Three-photon Rabi model with a Kerr term: can a converged truncation be trusted?

A doublet (σz = ±1, σ₊ = σ₋† = |↑⟩⟨↓|) couples to an untruncated oscillator a. In units of a's quantum,
H = a†a + 2.5σz + 0.0048a†²a² + 0.08(a³ + a†³)(σ₊ + σ₋).
Among the states that H connects to |1,↓⟩ (one quantum), the lowest level seems to settle when a few are kept. Is that plateau the sector's ground energy?

Bounds are rounded outwards (lower ones down, upper ones up). Gaps and percentages come from the printed numbers.

a³σ₊ annihilates |1,↓⟩, and a†³σ₊ and a†³σ₋ alternately generate |1,↓⟩, |4,↑⟩, |7,↓⟩, |10,↑⟩, |13,↓⟩, …. In this chain d(n) = ⟨n|H|n⟩ and β(n) = ⟨n−1|H|n⟩², counting sites from 0.
|6j+1,↓⟩: d(2j) = (6j+1) − 2.5 + 0.0048(6j+1)(6j) = 0.1728j² + 6.0288j − 1.5, β(2j) = 0.0064(6j+1)(6j)(6j−1).
|6j+4,↑⟩: d(2j+1) = (6j+4) + 2.5 + 0.0048(6j+4)(6j+3) = 0.1728j² + 6.2016j + 6.5576, β(2j+1) = 0.0064(6j+4)(6j+3)(6j+2).
Thus d = −1.5, 6.5576, 4.7016, 12.932, 11.2488, 19.652, 18.1416, 26.7176, … and β = 0, 0.1536, 1.344, 4.608, 10.9824, 21.504, 37.2096, 59.136, ….

Cut after sites 1, 2, 3, 4, 6 and 8, the chain gives the upper bounds −1.51901786, −1.51953924, −1.51956822, −1.51957016, −1.51957036 and −1.51957036.

Further along, a flat wave of alternating sign has about this energy:
n | (d(n) + d(n+1))/2 | β(n+1) | β(n+2) | mean d minus both √β
2 | 8.8168 | 4.608 | 10.9824 | 3.36
4 | 15.4504 | 21.504 | 37.2096 | 4.71
10 | 37.4248 | 229.7856 | 298.368 | 4.99
20 | 80.9608 | 1599.8976 | 1839.552 | −1.93
40 | 193.9528 | 11908.7616 | 12801.6 | −28.3
100 | 740.2888 | 178034.0736 | 183374.784 | −110
200 | 2342.0488 | 1403235.9936 | 1424284.224 | −36.0
400 | 8137.5688 | 11142343.8336 | 11225911.104 | 1449

For any weight q > 0, a link can lower the energy by at most qψ(n)² + (β/q)ψ(n−1)², by a completed square. So H ≥ diag R, with R(n) = d(n) − q(n) − β(n+1)/q(n+1) and q(0) = 0. The weights q(2j) = 0.004(6j+1)(6j) and q(2j+1) = 0.004(6j+4)(6j+3) give
R(2j) = 0.1728j² + 6.0288j − 1.5 − 0.004(6j+1)(6j) − 1.6(6j+2) = 0.0288j² − 3.5952j − 4.7,
R(2j+1) = 0.1728j² + 6.2016j + 6.5576 − 0.004(6j+4)(6j+3) − 1.6(6j+5) = 0.0288j² − 3.5664j − 1.4904.
So the lowest energy is E ≥ R(124) = −116.8952.

Now keep up to 176 sites exact. Positive Schur pivots on those sites prove each lower bound. With S = d(0) − E ≈ 112:
last site kept | lower (pivots) | upper (chain cut there) | gap/S | time
21 | −117 (tail) | −1 | 1.0 | 7 ms
42 | −117 (tail) | −14 | 0.92 | 10 ms
70 | −116.9 (tail) | −51.6 | 0.58 | 10 ms
102 | −116.9 (tail) | −89.2 | 0.25 | 20 ms
138 | −115.25 (tail) | −110.89 | 0.039 | 20 ms
175 | −113.34447 | −113.34366 | 7.2e-6 | 20 ms
(tail): set by the least R further out.

So the plateau is misleading: E lies at least 111.82 below −1.51957036. The last trial state peaks on site 128, |385,↓⟩, with ⟨a†a⟩ ≈ 388 and ⟨σz⟩ ≈ −0.002, where the chain cut after site 8 has ⟨a†a⟩ ≈ 1.01 and ⟨σz⟩ ≈ −0.995 (uncertified). The first bound is short by 3.2% of S.